Anticommutation bounds for Ising bonds with mixed axes in a field on a closed ladder of 4 rungs with crossed diagonals

With Pauli matrices X, Y, Z on 8 sites, H is the sum of
3XᵢXⱼ on i–j = 1–5, 2–6, 3–7, 4–8
ZᵢZⱼ on i–j = 1–2, 1–4, 1–6, 1–8, 2–3, 2–5, 2–7, 3–4, 3–6, 3–8, 4–5, 4–7, 5–6, 5–8, 6–7, 7–8
−Zᵢ on every site
Bound its lowest eigenvalue E₀.

Bounds, including those on the stars' eigenvalues, are rounded outwards (lower ones down, upper ones up). Percentages come from the printed bounds.

The 28 terms alone give E₀ ≥ −4×3 − 24×1 = −36. If strings P anticommute in pairs, (Σ cP)² = Σ c². Split H into such groups, and add up their minima:
  3X₁X₅ − Z₁ ≥ −√10
  3X₂X₆ − Z₂ ≥ −√10
  3X₃X₇ − Z₃ ≥ −√10
  3X₄X₈ − Z₄ ≥ −√10
  the 20 terms left, one by one, ≥ −20
So E₀ ≥ −4×√10 − 20×1 ≥ −32.650.

Halving some terms between two groups does better:
  1.5X₁X₅ + Z₁Z₂ ≥ −√3.25
  1.5X₁X₅ + Z₁Z₄ ≥ −√3.25
  1.5X₂X₆ + Z₅Z₆ ≥ −√3.25
  1.5X₂X₆ − Z₂ ≥ −√3.25
  1.5X₃X₇ + Z₂Z₃ ≥ −√3.25
  1.5X₃X₇ + Z₄Z₇ ≥ −√3.25
  1.5X₄X₈ + Z₇Z₈ ≥ −√3.25
  1.5X₄X₈ − Z₄ ≥ −√3.25
  the 16 terms left, one by one, ≥ −16
So E₀ ≥ −8×√3.25 − 16×1 ≥ −30.423.

Or split H into stars, each with the field on a site and half of each of its bonds. Their lowest eigenvalues are at least −3.355 for {1…8}, so E₀ ≥ −26.84.

From above, take a stabilizer state with Z₁ = Z₃ = Z₅ = Z₇ = +1 and Z₁Z₂ = Z₁Z₄ = Z₁Z₆ = Z₁Z₈ = −1. Then Z₂Z₃ = Z₁Z₂·Z₁·Z₃ = −1, Z₂Z₅ = Z₁Z₂·Z₁·Z₅ = −1, Z₂Z₇ = Z₁Z₂·Z₁·Z₇ = −1, Z₃Z₄ = Z₁Z₄·Z₁·Z₃ = −1, Z₃Z₆ = Z₁Z₆·Z₁·Z₃ = −1, Z₃Z₈ = Z₁Z₈·Z₁·Z₃ = −1, Z₄Z₅ = Z₁Z₄·Z₁·Z₅ = −1, Z₄Z₇ = Z₁Z₄·Z₁·Z₇ = −1, Z₅Z₆ = Z₁Z₆·Z₁·Z₅ = −1, Z₅Z₈ = Z₁Z₈·Z₁·Z₅ = −1, Z₆Z₇ = Z₁Z₆·Z₁·Z₇ = −1, Z₇Z₈ = Z₁Z₈·Z₁·Z₇ = −1, Z₂ = Z₁Z₂·Z₁ = −1 (frustrated), Z₄ = Z₁Z₄·Z₁ = −1 (frustrated), Z₆ = Z₁Z₆·Z₁ = −1 (frustrated) and Z₈ = Z₁Z₈·Z₁ = −1 (frustrated). The other 4 terms average 0, as each anticommutes with one of these (X₁X₅ with Z₁, X₂X₆ with Z₁Z₂, X₃X₇ with Z₃, X₄X₈ with Z₁Z₄). So E₀ ≤ −20×1 + 4×1 = −16.

Diagonalization certifies −18.79995 ≤ E₀ ≤ −18.79994. Relative to that upper bound, the groups are 62% off, the stars 43% and the stabilizer state 15%. A moment bound minimizes ⟨H⟩ requiring only ⟨O†O⟩ ≥ 0, for O in the span of 1 and:
  the 24 single Paulis (6 moments after symmetry): E₀ ≥ −28.421, 51% off
  the 28 terms, knowing only which anticommute (Lovász): E₀ ≥ −26.833, 43% off
  the terms, with their true products (15 moments): E₀ ≥ −20.492, 9.0% off
  + all strings on a site or bond (34 moments, 0.1 s): E₀ ≥ −19.202, 2.1% off
  + products of touching terms (39 moments, 0.1 s): E₀ ≥ −18.80002, <0.001% off
  + products of any two terms (83 moments, 2 s): E₀ ≥ −18.79995, <0.001% off

Uncertified means of each type of term:
term | Lovász | last relaxation | a ground state
XX | −0.447 | −0.508 | −0.508
ZZ | −0.894 | −0.771 | −0.771
Z | 0.894 | 0.046 | 0.046